From density inequalities to an energy bound: the astatine atom

The astatine atom has 85 electrons and a fixed nucleus, with H = Σᵢ(−½∇ᵢ² − 85/rᵢ) + W (continuum, nonrelativistic, atomic units), where W sums 1/rᵢⱼ over 3570 pairs. A state with density ρ has kinetic energy T ≥ K∫ρ^(5/3) with K = 2.235 (Lieb–Thirring, with Frank, Hundertmark, Jex and Nam's constant), and ⟨W⟩ ≥ D(ρ) − C∫ρ^(4/3) with C = 1.68 (Lieb–Oxford), where D is the Hartree energy. Use them to bound At's lowest energy E.

Bounds are rounded outwards (lower ones down, upper ones up). Gaps and percentages come from the printed numbers.

The Hartree–Fock determinant [Xe] 4f¹⁴ 5d¹⁰ 6s² 6p⁵ ²P° gives E ≤ −21266. It has T = 21267 against K∫ρ^(5/3) = 15809, and a repulsion 380 below its Hartree energy against the allowance C∫ρ^(4/3) = 833 (ρ spherically averaged). So Lieb–Thirring gives away 5458, or 26% of T, and Lieb–Oxford 453.

Without W, Lieb–Thirring gives E ≥ −1.471 × 85² × 85^(1/3) ≥ −46730, where the exact shells give −85²(2/2 + 8/8 + 18/18 + 32/32 + 25/50) ≥ −32513. To keep W, use D(ρ) ≥ ∫Vρ − D(σ), which drops D(ρ − σ) ≥ 0. Here σ is a sum of Gaussians of charges q and radii a, with the potential V = Σq erf(r/a)/r. Then E ≥ 85μ − D(σ) + ∫min[Kρ^(5/3) − Cρ^(4/3) − (85/r − V + μ)ρ], minimized over ρ at each point. With (q, a) = (2.5, 0.012), (13.1, 0.057), (33.7, 0.19), (33.5, 0.62) and μ = −1.3, E ≥ −32471. That beats the bare shells by 42.

Instead, apply Lieb–Thirring only to a share ε of T, just to tame the concave term, and keep the rest exact. As f(ρ) = εKρ^(5/3) − Cρ^(4/3) ≥ −C²ρ/(4εK), that costs about εT + 85C²/(4εK) = 21267ε + 26.8/ε, which suggests ε ≈ 0.035. The full bound is best at ε = 0.035, which leaves 85 electrons in h = −0.4825∇² − 85/r + V − C²/(0.14K), a shift of about 9.02. Then (q, a) = (1.3, 0.01), (5.1, 0.04), (16.4, 0.11), (36, 0.33), (23.5, 1) gives D(σ) ≤ 8501.68 (the unrounded sum of self-energies near 67.4, 259, 975, 1567, 220 and cross terms near 181, 218, 160, 34.5, 806, 623, 135, 1915, 432, 907) and, per electron, the lower bounds 1s² −3218.48, 2s² −549.52, 2p⁶ −529.24, 3s² −138.79, 3p⁶ −129.19, 3d¹⁰ −111.26, 4s² −38.02, 4p⁶ −33.85, 4d¹⁰ −26.17, 4f¹⁴ −15.88, 5s² −14.07, 5p⁶ −12.65, 5d¹⁰ −10.35, 6s² −9.84, 6p⁵ −9.63, so E ≥ −13915.29 − 8501.68 ≥ −22417.

A better line under f is a tangent to its convex envelope g, taken at the local value of σ: f(ρ) ≥ g(σ) + g′(σ)(ρ − σ). For ε = 0.052, g = f above ρ = (C/(2εK))³ = 378, where the determinant has about 22 electrons. Now h = −0.474∇² − 85/r + V + g′(σ), with (q, a) = (0.17, 0.0053), (1.2, 0.012), (5.2, 0.042), (15.6, 0.11), (36.3, 0.32), (23.9, 1). The tables give its terms at a few radii (adding V's parts as rounded), and then its filled levels beside the unscreened ones.

r | σ | V | g′(σ)
0.01 | 82300 | 17 + 91 + 137 + 160 + 128 + 27 = 560 | 269
0.03 | 9960 | 6 + 40 + 119 + 156 + 128 + 27 = 476 | 41.5
0.1 | 1150 | 2 + 12 + 52 + 125 + 124 + 27 = 342 | −2.21
0.3 | 87.8 | 0.6 + 4.0 + 17.3 + 52.0 + 98.6 + 26.2 = 198.7 | −6.07
1 | 1.59 | 0.2 + 1.2 + 5.2 + 15.6 + 36.3 + 20.1 = 78.6 | −6.07
3 | under 0.001 | 0.06 + 0.40 + 1.73 + 5.20 + 12.10 + 7.97 = 27.46 | −6.07

subshell | electrons | −85²/(1.896n²) | determinant's orbital energy | level ≥
1s | 2 | −3811 | −3153 | −3084.48
2s | 2 | −953 | −542 | −533.30
2p | 6 | −953 | −522 | −516.17
3s | 2 | −423 | −134 | −134.55
3p | 6 | −423 | −124 | −126.08
3d | 10 | −423 | −107 | −109.85
4s | 2 | −238 | −32.4 | −34.98
4p | 6 | −238 | −28.1 | −31.10
4d | 10 | −238 | −20.1 | −23.76
4f | 14 | −238 | −9.18 | −13.67
5s | 2 | −152 | −6.43 | −11.23
5p | 6 | −152 | −4.81 | −9.85
5d | 10 | −152 | −2.04 | −7.55
6s | 2 | −106 | −0.766 | −6.88
6p | 5 | −106 | −0.380 | −6.67

With D(σ) ≤ 8509.06 (the unrounded sum of self-energies near 2.18, 47.9, 257, 883, 1643, 228 and cross terms near 17.5, 23.6, 27.2, 21.8, 4.58, 161, 191, 153, 32.4, 777, 660, 140, 1888, 418, 932) and ∫[σg′(σ) − g(σ)] ≤ 328.71, E ≥ −13346.37 − 8509.06 − 328.71 ≥ −22185. Other shares, with σ refitted, give:

ε | constant shift: E ≥ | tangent: E ≥ | gain
0.01 | −23787 | −23783 | 4
0.03 | −22433 | −22312 | 121
0.1 | −23482 | −22351 | 1131
0.2 | −26249 | −22932 | 3317

Evaluating each step in the determinant splits the gap (uncertified):

step | constant, ε = 0.035 | tangent, ε = 0.052
Lieb–Oxford | 453 | 453
Lieb–Thirring on εT | 191 | 284
replacing f by a line | 487 | 168
D(ρ − σ) | 4 | 3
the rest (orbital relaxation, mesh and rounding) | 16 | 11

The pointwise, constant and tangent bounds miss the determinant by 53%, 5.4% and 4.3% of its energy. In the last, Lieb–Oxford causes 49% of the gap. The bound −22185 closes 92% of the bare shells' gap. Onsager's smearing, which needs no share of T, gives the best bound, E ≥ −21636. The pointwise, constant and tangent bounds took 0.5, 1 and 8 seconds, but the constant one started from the σ of Onsager's bound, which took 6.